How many s, p, d, f and g electrons does Bk²⁺ have?

The berkelium ion Bk²⁺ has 95 electrons and a fixed nucleus, with H = Σᵢ(−½∇ᵢ² − 97/rᵢ) + W (continuum, nonrelativistic, atomic units), where W sums 1/rᵢⱼ over 4465 pairs. Let n count the electrons with orbital angular momentum l. Bound ⟨n⟩ in an exact ground state, of energy E.

Bounds are rounded outwards (lower ones down, upper ones up). The gap and percentages come from the printed numbers.

The Hartree–Fock determinant [Rn] 5f⁹ ⁶H° gives E ≤ −29099. So for any number t, a lower bound L on H + tn gives, in the ground state, t⟨n⟩ ≥ L − E ≥ L + 29099. Smearing the 95 electrons to Gaussians of width s lowers their repulsion, and their difference from a screening charge (charges q shaped like exp(−r²/a²)) has a positive Coulomb energy. Dropping that square gives Onsager's inequality W ≥ Σᵢu(rᵢ) − D, with u(r) = maxₛ[Σq erf(r/√(a² + s²))/r − 1/(√(2π)s)] and D = ΣΣqq′/√(π(a² + a′²)). That leaves independent electrons, whose lowest levels we add up. At t = 0, (q, a) = (3.8, 0.022), (15.5, 0.081), (38.4, 0.25), (35.6, 0.81) gives D ≤ 11198.88 (the unrounded sum of self-energies near 262, 1183, 2353, 624 and cross terms near 792, 656, 188, 2556, 765, 1820). At a few radii, with one term for each Gaussian and the smeared electron's self-energy last, adding the terms as rounded:

r | best s | u(r) | screened charge 97 − ru
0.01 | 0.011 | 165 + 213 + 173 + 50 − 36 = 565 | 91.4
0.03 | 0.016 | 112 + 203 + 172 + 50 − 25 = 512 | 81.6
0.1 | 0.035 | 38.0 + 138.1 + 163.1 + 49.3 − 11.4 = 377.1 | 59.3
0.3 | 0.082 | 12.7 + 51.7 + 114.3 + 47.2 − 4.9 = 221.0 | 30.7
1 | 0.29 | 3.80 + 15.50 + 38.39 + 32.03 − 1.38 = 88.34 | 8.7
3 | 1.2 | 1.27 + 5.16 + 12.79 + 11.83 − 0.33 = 30.72 | 4.8

Lower bounds on the filled levels of −½∇² − 97/r + u are 1s² −4154.91, 2s² −734.71, 2p⁶ −714.17, 3s² −191.02, 3p⁶ −180.38, 3d¹⁰ −159.99, 4s² −50.80, 4p⁶ −45.69, 4d¹⁰ −36.02, 4f¹⁴ −22.53, 5s² −12.10, 5p⁶ −10.01, 5d¹⁰ −6.25, 6s² −2.64, 6p⁶ −2.08, 5f⁹ −1.80, so E ≥ −18360.56 − 11198.88 ≥ −29560. That gap, 461 or 1.6% of the upper bound's size, gets divided by t, so t can't be small, while a large t distorts the atom.

The term tn shifts every level of one l by t, so t > 0 bounds the count from below and t < 0 from above. Each time the screening is refitted and the levels are refilled. An l that the determinant leaves empty is only lowered. The table has the best t of a round series, and, if that gives information, a smaller and a larger one.

l | t | L | count
s | 100 | −28838 | ≥ 2.6
s | 200 | −28249 | ≥ 4.2
s | 500 | −27049 | ≥ 4.1
s | −20 | −30059 | ≤ 48.0
s | −50 | −31268 | ≤ 43.4
s | −100 | −33855 | ≤ 47.6
p | 100 | −28011 | ≥ 10.8
p | 200 | −26833 | ≥ 11.3
p | 500 | −25027 | ≥ 8.1
p | −20 | −30411 | ≤ 65.6
p | −50 | −32022 | ≤ 58.5
p | −100 | −35367 | ≤ 62.7
d | 20 | −29106 | ≥ −0.4 (no information)
d | 50 | −28574 | ≥ 10.5
d | 100 | −28075 | ≥ 10.2
d | −20 | −30498 | ≤ 70.0
d | −50 | −32231 | ≤ 62.7
d | −100 | −35752 | ≤ 66.6
f | 20 | −29268 | ≥ −8.5 (no information)
f | 50 | −29095 | ≥ 0.08
f | 100 | −29095 | ≥ 0.04
f | −20 | −30340 | ≤ 62.1
f | −50 | −31823 | ≤ 54.5
f | −100 | −34950 | ≤ 58.6
g | −15 | −29818 | ≤ 48.0
g | −30 | −30328 | ≤ 41.0
g | −70 | −32151 | ≤ 43.6

With the s levels raised by 200, (q, a) = (3.5, 0.021), (14.5, 0.077), (35.7, 0.24), (39.2, 0.78) gives D ≤ 10798.32 and, per electron, the lower bounds 1s² −3965.12, 2p⁶ −723.86, 2s² −544.09, 3p⁶ −187.76, 3d¹⁰ −167.87, 4p⁶ −49.86, 4d¹⁰ −40.31, 4f¹⁴ −27.11, 5p⁶ −11.45, 5d¹⁰ −7.55, 5f¹⁴ −2.74, 6p⁶ −2.43, 6d³ −1.53, so H + tn ≥ −17450.37 − 10798.32 ≥ −28249. Compared with t = 0, the filling has 5 more in 5f and 3 more in 6d, with 2 fewer in 3s, 2 fewer in 4s, 2 fewer in 5s and 2 fewer in 6s. Hence the s count is ≥ (−28249 + 29099)/200 ≥ 4.2.

With the p levels lowered by 50, (q, a) = (4.8, 0.025), (19.1, 0.095), (37.2, 0.3), (28.5, 2.1) gives D ≤ 9093.98 and, per electron, the lower bounds 1s² −4185.49, 2p⁶ −794.82, 2s² −765.74, 3p⁶ −261.18, 3s² −221.83, 3d¹⁰ −191.01, 4p⁶ −122.90, 5p⁶ −80.66, 4s² −77.94, 6p⁶ −64.33, 4d¹⁰ −63.50, 7p⁶ −56.72, 8p⁶ −53.19, 9p⁶ −51.75, 10p⁶ −51.13, 11p⁶ −50.80, 4f⁷ −50.74, so H + tn ≥ −22927.16 − 9093.98 ≥ −32022. Compared with t = 0, the filling has 6 more in 7p, 6 more in 8p, 6 more in 9p, 6 more in 10p and 6 more in 11p, with 7 fewer in 4f, 2 fewer in 5s, 10 fewer in 5d, 9 fewer in 5f and 2 fewer in 6s. Hence the p count is ≤ (−32022 + 29099)/(−50) ≤ 58.5.

With the f levels raised by 50, (q, a) = (4.4, 0.024), (18.9, 0.09), (32, 0.31), (38.2, 0.94) gives D ≤ 9932.82 and, per electron, the lower bounds 1s² −4179.15, 2s² −759.27, 2p⁶ −738.40, 3s² −214.60, 3p⁶ −204.13, 3d¹⁰ −184.26, 4s² −66.36, 4p⁶ −61.41, 4d¹⁰ −52.27, 5s² −19.03, 5p⁶ −16.75, 5d¹⁰ −12.59, 6s² −4.38, 6p⁶ −3.52, 6d¹⁰ −2.11, 5g¹³ −1.39, so H + tn ≥ −19161.21 − 9932.82 ≥ −29095. Compared with t = 0, the filling has 13 more in 5g and 10 more in 6d, with 14 fewer in 4f and 9 fewer in 5f. Hence the f count is ≥ (−29095 + 29099)/50 ≥ 0.08.

Taking the best rows, and that each count lies between 0 and 95:

l | determinant | certified
s | 2 + 2 + 2 + 2 + 2 + 2 | 4.2 to 43.4
p | 6 + 6 + 6 + 6 + 6 | 11.3 to 58.5
d | 10 + 10 + 10 | 10.5 to 62.7
f | 14 + 9 | 0.08 to 54.5
g | 0 | 0.0 to 41.0

The lower bounds account for 26.08 of the 95 electrons, or 27%. The table shows a positive mean count for s, p, d and f, and leaves that open for g.